Exactly solvable pieces for the mixed-spin (1/2, 1) Heisenberg model on the two-sublattice simple cubic lattice

Spins 1/2 (A sites) and 1 (B sites) sit on the infinite simple cubic lattice. Its 3D cell has two sites (A, B), and B(0,1,0) is B shifted by (0,1,0) cells. Each cell's six bonds are equivalent, with J = 1: A–B, A–B(0,1,0), A–B(0,0,−1), A–B(−1,1,0), A–B(−1,0,−1), A–B(−1,1,−1).
H = Σ J Sᵢ·Sⱼ counts each bond once, with ħ = 1. Bound the ground-state energy per site, e.

Decimal bounds are rounded outwards (lower ones down, upper ones up). Gaps and percentages come from the printed numbers.

Let c be the mean of ⟨S·S⟩ over the bonds. There are 3 bonds per site, so e = 3c. An operator inequality on a small piece, averaged over its symmetry copies, constrains c in any state. Minimizing e under such constraints gives a lower bound. A piece's sites are numbered as listed, and a sum of spins shares its letter with its quantum number.

Single bonds allow −1 ≤ c ≤ 1/2 for spins 1/2 and 1, so e ≥ −3, with the optimum c = −1.

Stars.
(a) On the six-arm star {A, B, B(0,1,0), B(0,0,−1), B(−1,1,0), B(−1,0,−1), B(−1,1,−1)}, K = S₂+…+S₇ and T = S₁+K give S₁·K = (1/2)T(T+1) − (1/2)K(K+1) − 3/8, with minimum −7/2 at (K, T) = (6, 11/2) (next −3 at (5, 9/2), then −5/2 at (4, 7/2)). Its six bonds give 6c ≥ −7/2, which the last optimum's −6 violates.
By (a), e = (1/2)(6c) ≥ −7/4, now at c = −7/12.

Complete multipartite pieces.
(b) On the square {A, A(1,0,0), B(0,1,0), B(0,0,−1)} (opposite corners first), K = S₁+S₂, L = S₃+S₄ and T = K+L give K·L = (1/2)T(T+1) − (1/2)L(L+1) − (1/2)K(K+1), with minimum −3 at (K, L, T) = (1, 2, 1) (next −2 at (1, 1, 0)). Its four bonds give 4c ≥ −3, which the last optimum's −7/3 satisfies.
They gain nothing, as c = −7/12 still satisfies the one inequality kept for these pieces.

Trial states give upper bounds.
Put B down and A up in every cell. Then 6 of 6 bonds are antiparallel, so c = −1/2 and e ≤ −3/2 = −1.5.
On each antiparallel bond, with i up and j down, now apply exp(−2iθ SˣᵢSʸⱼ), and write s = sin θ, u = cos θ. These gates commute, and a partner of spin S shortens a site's mean spin by u^(2S). Summing 2S over a site's partners gives m = 12 (A) and 6 (B). With g = uᵐ⁻¹, a gated bond's ⟨S·S⟩ is multiplied by gᵢgⱼ + s(gᵢ + gⱼ):
  c = −(1/2)u¹⁶ − (1/2)su⁵ − (1/2)su¹¹
At s = 0.12, c ≈ −0.55848 and e ≤ −1.6754.

Each row keeps the pieces above it, except in the last column. Gaps run from the exact fractions above to the −1.6754 of the gated state, relative to its magnitude.
pieces added | inequalities kept for these pieces (the strongest for each left side) | e ≥ | gap | e ≥ from these and single bonds
single bonds | 2 | −3.0000 | 79% | −3.0000
stars | 1 | −1.7500 | 4.5% | −1.7500
complete multipartite pieces | 1 | −1.7500 | 4.5% | −2.2500
The last column also rests on:
  for complete multipartite pieces, e = (3/4)(4c) ≥ −9/4

So −1.7500 ≤ e ≤ −1.6754.